A particle in a wavy disc with the harmonics 1, 2 and 4

A hard wall follows (1.25ρ cos t, ρ sin t), with ρ = 1 + 0.15 cos t + 0.15 cos 2t + 0.05 cos 4t. Bound the lowest eigenvalue λ of the continuum −∇² inside.

Bounds, including those on the sums u and v, are rounded outwards (lower ones down, upper ones up). Percentages come from the printed bounds.

The area is 1.2796875π, so Faber–Krahn gives λ ≥ 4.519. In polar coordinates, these two sums solve −∇²ψ = k²ψ exactly, for k = 2.22 and 2.31:

u = J₀(2.22r) + 0.36 J₁(2.22r) cos θ + 0.7 J₂(2.22r) cos 2θ + 0.05 J₃(2.22r) cos 3θ + 0.69 J₄(2.22r) cos 4θ
v = J₀(2.31r) + 0.38 J₁(2.31r) cos θ + 0.67 J₂(2.31r) cos 2θ + 0.03 J₃(2.31r) cos 3θ + 0.5 J₄(2.31r) cos 4θ

Along the part of the wall that symmetry doesn't repeat, with each term rounded to four decimals and left out if that gives zero:

t | r, θ | u on the wall | v on the wall
0° | 1.687, 0.0° | −0.4013 + 0.0125 + 0.2939 + 0.0207 + 0.1673 = 0.0931 | −0.4019 − 0.0101 + 0.2601 + 0.0127 + 0.1329 = −0.0063
15° | 1.605, 12.1° | −0.3880 + 0.0390 + 0.2875 + 0.0159 + 0.0981 = 0.0525 | −0.3996 + 0.0188 + 0.2609 + 0.0099 + 0.0785 = −0.0315
30° | 1.407, 24.8° | −0.2990 + 0.0954 + 0.2205 + 0.0044 − 0.0164 = 0.0049 | −0.3328 + 0.0832 + 0.2090 + 0.0028 − 0.0133 = −0.0511
45° | 1.195, 38.7° | −0.1217 + 0.1280 + 0.0714 − 0.0054 − 0.0560 = 0.0163 | −0.1690 + 0.1253 + 0.0698 − 0.0035 − 0.0461 = −0.0235
60° | 1.041, 54.2° | 0.0492 + 0.1133 − 0.0917 − 0.0087 − 0.0313 = 0.0308 | −0.0003 + 0.1154 − 0.0912 − 0.0057 − 0.0260 = −0.0078
75° | 0.951, 71.5° | 0.1598 + 0.0648 − 0.2107 − 0.0061 + 0.0078 = 0.0156 | 0.1117 + 0.0671 − 0.2110 − 0.0040 + 0.0065 = −0.0297
90° | 0.900, 90.0° | 0.2250 − 0.2467 + 0.0234 = 0.0017 | 0.1786 − 0.2480 + 0.0195 = −0.0499
105° | 0.872, 108.5° | 0.2607 − 0.0663 − 0.1891 + 0.0049 + 0.0057 = 0.0159 | 0.2153 − 0.0695 − 0.1905 + 0.0032 + 0.0048 = −0.0367
120° | 0.881, 125.8° | 0.2493 − 0.1220 − 0.0756 + 0.0058 − 0.0174 = 0.0401 | 0.2036 − 0.1277 − 0.0761 + 0.0039 − 0.0145 = −0.0108
135° | 0.955, 141.3° | 0.1549 − 0.1591 + 0.0582 + 0.0033 − 0.0261 = 0.0312 | 0.1067 − 0.1647 + 0.0583 + 0.0021 − 0.0218 = −0.0194
150° | 1.097, 155.2° | −0.0159 − 0.1674 + 0.1981 − 0.0028 − 0.0074 = 0.0046 | −0.0653 − 0.1685 + 0.1958 − 0.0018 − 0.0061 = −0.0459
165° | 1.247, 167.9° | −0.1721 − 0.1478 + 0.3036 − 0.0108 + 0.0472 = 0.0201 | −0.2171 − 0.1420 + 0.2948 − 0.0070 + 0.0387 = −0.0326
180° | 1.313, 180.0° | −0.2294 − 0.1334 + 0.3386 − 0.0147 + 0.0833 = 0.0444 | −0.2707 − 0.1243 + 0.3259 − 0.0094 + 0.0682 = −0.0103

A fine grid with a bound on the second derivative proves u ≥ 0.0016 and v ≤ −0.0061 on the whole wall. As v(0) = 1, a nodal domain of v lies inside, so λ ≤ 2.31² = 5.3361. If u were negative somewhere inside, that nodal domain would have the level 2.22², and so by Faber–Krahn an area of at least 1.173π. For r ≤ 0.35, |Jₘ(x)| ≤ (x/2)ᵐ/m! gives u ≥ J₀(0.777) − 0.194 > 0. The remaining area 1.1571875π is too small. So u is positive, and by Barta λ ≥ 2.22² = 4.9284. Linear programs for the coefficients, which must leave a margin for the gaps in the grid, give:

highest order | lower | upper | gap/upper | time
0 | 2.03 | 7.65 | 73% | 0.2 s
1 | 2.53 | 7.15 | 65% | 0.3 s
2 | 4.56 | 5.53 | 18% | 0.3 s
4 | 4.94 | 5.28 | 6.4% | 0.5 s
7 | 5.085 | 5.121 | 0.70% | 0.7 s
11 | 5.093 | 5.113 | 0.39% | 1.0 s
17 | 5.0980 | 5.1079 | 0.19% | 1.5 s

The best lower bound, 5.0980, beats Faber–Krahn by 13%.